Anisotropic two-mode Rabi model: lowest level of a sector

A doublet (σz = ±1, σ₊ = σ₋† = |↑⟩⟨↓|) couples to untruncated oscillators a and b. In units of a's quantum,
H = a†a + b†b + 1.5σz + 0.6(abσ₊ + a†b†σ₋) + 0.25(a†b†σ₊ + abσ₋).
Enclose the lowest energy E among the states that H connects to |0,0,↓⟩ (no quanta in a, none in b).

Bounds are rounded outwards (lower ones down, upper ones up). Gaps, misses and percentage errors come from the printed numbers.

abσ₊ annihilates |0,0,↓⟩, and a†b†σ₊ and a†b†σ₋ alternately generate |0,0,↓⟩, |1,1,↑⟩, |2,2,↓⟩, |3,3,↑⟩, |4,4,↓⟩, …. In this chain d(n) = ⟨n|H|n⟩ and β(n) = ⟨n−1|H|n⟩², counting sites from 0.
|2j,2j,↓⟩: d(2j) = 2j + 2j − 1.5 = 4j − 1.5, β(2j) = 0.36(2j)².
|2j+1,2j+1,↑⟩: d(2j+1) = (2j+1) + (2j+1) + 1.5 = 4j + 3.5, β(2j+1) = 0.0625(2j+1)².
Thus d = −1.5, 3.5, 2.5, 7.5, 6.5, 11.5, 10.5, 15.5, … and β = 0, 0.0625, 1.44, 0.5625, 5.76, 1.5625, 12.96, 3.0625, ….

For any weight q > 0, a link can lower the energy by at most qψ(n)² + (β/q)ψ(n−1)², by a completed square. So H ≥ diag R, with R(n) = d(n) − q(n) − β(n+1)/q(n+1) and q(0) = 0. The weights q(2j) = 1.25(2j) and q(2j+1) = 1.25(2j+1) give
R(2j) = 4j − 1.5 − 1.25(2j) − 0.05(2j+1) = 1.4j − 1.55,
R(2j+1) = 4j + 3.5 − 1.25(2j+1) − 0.288(2j+2) = 0.924j + 1.674.
So R = −1.55, 1.674, −0.15, 2.598, 1.25, … and E ≥ R(0) = −1.55.

Now keep sites 0 to 3 exact. Beyond site 3, R(n) ≥ R(4) = 1.25 ≥ x = −1.5136, so there the pivots of H − x, eliminated inwards by p(n) = d(n) − x − β(n+1)/p(n+1), are at least q(n). From q(4) = 5, rounding down:
p(3): 9.0136 − 5.76/5 → 7.8616
p(2): 4.0136 − 0.5625/7.8616 → 3.942
p(1): 5.0136 − 1.44/3.942 → 4.6483
p(0): 0.0136 − 0.0625/4.6483 → 0.0001
All are positive, so E ≥ −1.5136. The state ψ = (200, −11, 3) has Σψ² = 40130 and Σdψ² = −60000 + 423.5 + 22.5 = −59554, and the links subtract 2(2200√0.0625 + 33√1.44) ≥ 1179.2, so ⟨H⟩ ≤ (−59554 − 1179.2)/40130 ≤ −1.5134.

The coupling lowers the level by S = d(0) − E ≈ 0.0134. Each row is a separate certificate, whose pivots keep more digits than the worked ones.
last site kept | lower (pivots) | upper (chain cut there) | gap/S | time
1 | −1.5141 | −1.5124 | 0.13 | 3 ms
2 | −1.513468 | −1.513427 | 0.0031 | 3 ms
3 | −1.5134463 | −1.5134438 | 1.9e-4 | 3 ms
4 | −1.513445293 | −1.513445242 | 3.8e-6 | 4 ms

The bound −1.55 misses by 273% of S, of which 26% is ⟨R⟩ − R(0) and 74% the dropped squares. Uncertified, ⟨a†a⟩ ≈ 0.00342, ⟨b†b⟩ ≈ 0.00342 and ⟨σz⟩ ≈ −0.994.

Second-order perturbation theory about site 0 gives −1.5 − 0.0625/5 ≈ −1.512500, which is too high by 7.1% of S. Fourth order adds (0.0625/5²)(0.0625/5 − 1.44/4) ≈ −0.000869, and the sum, −1.513369, is too high by 0.57% of S. Without the odd links (rotating-wave approximation) the lowest level is the unpaired |0,0,↓⟩, at −1.5, which is too high by 100% of S.

With the couplings scaled by λ, new round weights, and the miss and S taken from each row's upper bound:
λ | bound from the least R | E | its miss/S
0.25 | −1.503125 | [−1.500785, −1.500784] | 299%
0.5 | −1.51250 | [−1.50319, −1.50318] | 293%
1.5 | −1.5938 | [−1.5336, −1.5335] | 180%
2 | −1.7500 | [−1.5713, −1.5712] | 251%